A quantum Hall bilayer at total filling 2/5 of graphene's N = 2 Landau level, with softened Coulomb repulsion

Spin-polarized electrons, half in each of two infinite planes, are confined to graphene's N = 2 Landau level, at total filling ν = 2/5, with no tunnelling. Lengths are in magnetic lengths ℓ, and energies in e²/ℓ. The Coulomb law is softened over a length 1. The pair potential is v(r) = 1/√(r² + 1), with transform v̂(k) = 2π exp(−k)/k. The level's form factor is F = 1 − (3/4)x + (1/16)x², with x = k². Between the layers it is v_o = v(√(r² + d²)), for separations d = 0.4, 1.5 and 5. We bound ε, the least interaction energy per particle less the uniform mean field, in this projected model.

Bounds are rounded outwards: lower ones and their terms down, and upper ones (the trial states' energies) up. Gaps and percentages come from the printed numbers.

A particle has on average aₘ ≥ 0 partners of relative angular momentum m in its own layer, and bₘ ≥ 0 in the other. The guiding centres Rⱼ have three nonnegative structure factors s = ⟨|Σⱼσⱼ exp(ik·Rⱼ)|²⟩/N, averaged over angles. In s₊, σ = 1 and the mean density's peak is removed; in s₋, σ = ±1 by layer; and in sₓ, σ flips the layer. With [f] = ∫s f exp(−x/2) dx, x = k² and Laguerre's Lₘ(x),

aₘ = 2/5 − 2(−1)ᵐ + ([Lₘ]₊ + [Lₘ]₋)/2, bₘ = 2/5 + ([Lₘ]₊ − [Lₘ]₋)/2, [Lₘ]ₓ = (−1)ᵐ(2 − bₘ).

The last relation holds because swapping a pair's labels is, by the statistics, swapping its positions. Likewise aₘ = 0 for even m. With U_± = F²(v̂ ± v̂_o)/(8π), ε = ε₀ + ([U₊]₊ + [U₋]₋)/2, where ε₀ = −½∫(U₊ + U₋) exp(−x/2) dx = −0.21732, rounded down. Since s ≥ 0, any W ≤ U has [W] ≤ [U], and any Y ≥ 0 has [Y] ≥ 0. A certificate is a W whose moment the constraints bound from below. Interval arithmetic proves each inequality for all x > 0.

d = 0.4.
W₊ = 0.00603L₀ + 0.000615L₁ + 0.00353L₂ + 0.003315L₃ + 0.0016L₄ + 0.00039L₅ = 0.01548 − 0.02597x + 0.026975x²/2 − 0.013615x³/6 + 0.00355x⁴/24 − 0.00039x⁵/120 ≤ U₊
W₋ = 0.00154L₀ + 0.000625L₁ + 0.00078L₂ + 0.000685L₃ + 0.00037L₄ + 0.00015L₅ = 0.00415 − 0.00647x + 0.006555x²/2 − 0.003665x³/6 + 0.00112x⁴/24 − 0.00015x⁵/120 ≤ U₋
Y = 0.00001L₀ − 0.00001L₁ + 0.00001L₂ = 0.00001 − 0.00001x + 0.00001x²/2 ≥ 0

x | 0.5 | 1 | 1.5 | 1.6 | 2.1 | 4.9 | 7.4 | 9.9
U₊ | 0.1393 | 0.0173 | 0.00003 | 0.0002 | 0.0069 | 0.0314 | 0.0139 | 0.0005
W₊ | 0.0056 | 0.0009 | −0.0001 | 0.0001 | 0.0022 | 0.0212 | 0.0138 | −0.0097
U₋ | 0.0038 | 0.0007 | 1×10⁻⁶ | 8×10⁻⁶ | 0.0004 | 0.0027 | 0.0015 | 0.0001
W₋ | 0.0017 | 0.0004 | −0.00002 | −0.00002 | 0.0002 | 0.0026 | 0.0004 | −0.0020
Y | 6×10⁻⁶ | 5×10⁻⁶ | 6×10⁻⁶ | 7×10⁻⁶ | 0.00001 | 0.0001 | 0.0002 | 0.0004

So [W₊]₊ + [W₋]₋ − [Y]ₓ = 0.01608 − 0.03096ν + 0.0045b₀ + 0.00124a₁ + 0.00276b₂ + 0.004a₃ + 0.00263b₃ + 0.00123b₄ + 0.00054a₅ + 0.00024b₅, and ε ≥ −0.21732 + 0.00184 = −0.21548.

d = 1.5.
W₊ = 0.01267L₀ + 0.005675L₁ + 0.006515L₂ + 0.005285L₃ + 0.0031L₄ + 0.001375L₅ + 0.000445L₆ + 0.0001L₇ = 0.035165 − 0.057205x + 0.063495x²/2 − 0.043835x³/6 + 0.02015x⁴/24 − 0.006145x⁵/120 + 0.001145x⁶/720 − 0.0001x⁷/5040 ≤ U₊
W₋ = 0.01188L₀ + 0.005685L₁ + 0.005965L₂ + 0.004925L₃ + 0.00299L₄ + 0.001385L₅ + 0.000455L₆ + 0.0001L₇ = 0.033385 − 0.054705x + 0.061455x²/2 − 0.043335x³/6 + 0.02024x⁴/24 − 0.006215x⁵/120 + 0.001155x⁶/720 − 0.0001x⁷/5040 ≤ U₋
Y = 0.00002L₀ − 0.00001L₁ + 0.00001L₂ − 0.00001L₃ + 0.00001L₄ − 0.00001L₅ + 0.00001L₆ − 0.00001L₇ = 0.00001 + 0.00004x − 0.00012x²/2 + 0.00022x³/6 − 0.00024x⁴/24 + 0.00016x⁵/120 − 0.00006x⁶/720 + 0.00001x⁷/5040 ≥ 0

x | 0.5 | 1.1 | 1.5 | 2 | 4.8 | 5.7 | 6.7 | 11.8
U₊ | 0.1121 | 0.0075 | 0.00002 | 0.0035 | 0.0201 | 0.0171 | 0.0121 | 0.0018
W₊ | 0.0136 | 0.0021 | 0.00001 | 0.0012 | 0.0176 | 0.0164 | 0.0120 | 0.0004
U₋ | 0.0310 | 0.0030 | 9×10⁻⁶ | 0.0018 | 0.0142 | 0.0127 | 0.0094 | 0.0016
W₋ | 0.0129 | 0.0019 | −0.00002 | 0.0010 | 0.0142 | 0.0121 | 0.0072 | −0.0003
Y | 0.00002 | 0.00002 | 0.00002 | 0.00002 | 0.0001 | 0.0001 | 0.0001 | 0.0018

So [W₊]₊ + [W₋]₋ − [Y]ₓ = 0.0388 − 0.07033ν + 0.00081b₀ + 0.01136a₁ + 0.00056b₂ + 0.01021a₃ + 0.00037b₃ + 0.00012b₄ + 0.00276a₅ + 0.0002a₇ + 0.00001b₇, and ε ≥ −0.21732 + 0.00533 = −0.21199.

d = 5.
W₊ = 0.014785L₀ + 0.007145L₁ + 0.007445L₂ + 0.00608L₃ + 0.003725L₄ + 0.001765L₅ + 0.000625L₆ + 0.00015L₇ = 0.04172 − 0.0688x + 0.07821x²/2 − 0.05638x³/6 + 0.027175x⁴/24 − 0.008665x⁵/120 + 0.001675x⁶/720 − 0.00015x⁷/5040 ≤ U₊
W₋ = 0.014795L₀ + 0.007145L₁ + 0.007445L₂ + 0.00608L₃ + 0.003725L₄ + 0.001765L₅ + 0.000625L₆ + 0.00015L₇ = 0.04173 − 0.0688x + 0.07821x²/2 − 0.05638x³/6 + 0.027175x⁴/24 − 0.008665x⁵/120 + 0.001675x⁶/720 − 0.00015x⁷/5040 ≤ U₋
Y = 0.00001L₀ ≥ 0

x | 0.5 | 1 | 1.5 | 1.6 | 5.1 | 6.2 | 11.5 | 15
U₊ | 0.07549 | 0.00913 | 0.00001 | 0.00009 | 0.01665 | 0.01296 | 0.00102 | 0.01951
W₊ | 0.01599 | 0.00369 | 2×10⁻⁶ | −0.00004 | 0.01663 | 0.01211 | 0.00058 | −0.00242
U₋ | 0.06760 | 0.00883 | 0.00001 | 0.00009 | 0.01664 | 0.01295 | 0.00102 | 0.01951
W₋ | 0.01600 | 0.00370 | 0.00001 | −0.00003 | 0.01664 | 0.01212 | 0.00059 | −0.00241
Y | 0.00001 | 0.00001 | 0.00001 | 0.00001 | 0.00001 | 0.00001 | 0.00001 | 0.00001

So [W₊]₊ + [W₋]₋ − [Y]ₓ = 0.04576 − 0.08344ν + 0.01429a₁ + 0.01216a₃ + 0.00353a₅ + 0.0003a₇, and ε ≥ −0.21732 + 0.00619 = −0.21113.

Upper bounds come from Hartree–Fock states. In a coherent one every electron is in the layers' even superposition, and in a staggered one each layer has its own shifted copy of the pattern.

State | d = 0.4 | d = 1.5 | d = 5
coherent uniform occupation | −0.0857 | −0.0773 | −0.0608
coherent stripes | −0.1920 (period 5.6) | −0.1751 (period 5.7) | −0.1385 (period 5.7)
coherent triangular Wigner crystal | −0.1931 | −0.1771 | −0.1399
coherent triangular crystal of 2-particle bubbles | −0.1981 | −0.1806 | −0.1427
coherent triangular crystal of 3-particle bubbles | −0.1938 | −0.1773 | −0.1404
coherent triangular crystal of 4-particle bubbles | −0.1825 | −0.1684 | −0.1344
staggered stripes | −0.1904 (period 11) | −0.1765 (period 6.6) | −0.1751 (period 6)
staggered triangular Wigner crystal | −0.1963 | −0.1966 | −0.1967
staggered square Wigner crystal | −0.1951 | −0.1953 | −0.1953
staggered square crystal of 2-particle bubbles | −0.1978 | −0.1871 | −0.1744

Optimized lower bounds follow, first from the pair constraints up to a given m, and last with one group of them left out.

Constraints | d = 0.4 | d = 1.5 | d = 5 | Time
s ≥ 0 alone | −0.2174 | −0.2174 | −0.2174 | –
m ≤ 1 | −0.2174 | −0.2174 | −0.2174 | 0.07 s
m ≤ 3 | −0.2168 | −0.2159 | −0.2159 | 0.2 s
m ≤ 5 | −0.2155 | −0.2126 | −0.2121 | 0.2 s
m ≤ 7 | −0.2154 | −0.2119 | −0.2111 | 0.2 s
m ≤ 11 | −0.2153 | −0.2118 | −0.2111 | 0.4 s
m ≤ 15 | −0.2153 | −0.2117 | −0.2109 | 0.5 s
m ≤ 19 | −0.2152 | −0.2116 | −0.2108 | 0.8 s
m ≤ 19 without the statistics' zeros | −0.2152 | −0.2117 | −0.2109 | –
m ≤ 18 without aₘ ≥ 0 | −0.2174 | −0.2173 | −0.2173 | –
m ≤ 19 without bₘ ≥ 0 | −0.2163 | −0.2119 | −0.2108 | –
m ≤ 19 without sₓ ≥ 0 | −0.2152 | −0.2116 | −0.2108 | –

With gaps relative to the best trial energy:
At d = 0.4, −0.2152 ≤ ε ≤ −0.1981 (8.6%).
At d = 1.5, −0.2116 ≤ ε ≤ −0.1966 (7.6%).
At d = 5, −0.2108 ≤ ε ≤ −0.1967 (7.2%).

The first amplitudes at the relaxations' optima are uncertified, and 0 means under 0.0005.

m | 0 | 1 | 2 | 3 | 4 | 5 | 6 | 7
pseudopotential Vₘ in a layer | 0.395 | 0.339 | 0.307 | 0.277 | 0.250 | 0.226 | 0.207 | 0.192
d = 0.4, Vₘ across | 0.386 | 0.333 | 0.302 | 0.274 | 0.247 | 0.224 | 0.206 | 0.191
d = 0.4, aₘ | 0 | 0 | 0 | 0 | 0 | 0 | 0 | 2.87
d = 0.4, bₘ | 0 | 1.29 | 0 | 0 | 0 | 0 | 2.12 | 1.49
d = 1.5, Vₘ across | 0.320 | 0.287 | 0.262 | 0.241 | 0.222 | 0.206 | 0.192 | 0.180
d = 1.5, aₘ | 0 | 0 | 0 | 0 | 0 | 0 | 0 | 0.86
d = 1.5, bₘ | 0 | 1.32 | 0 | 0 | 0 | 0.73 | 2.10 | 0
d = 5, Vₘ across | 0.170 | 0.163 | 0.156 | 0.150 | 0.145 | 0.140 | 0.135 | 0.131
d = 5, aₘ | 0 | 0 | 0 | 0 | 0 | 0 | 0 | 0.83
d = 5, bₘ | 0 | 1.25 | 0 | 0 | 0.45 | 1.39 | 0.16 | 0.57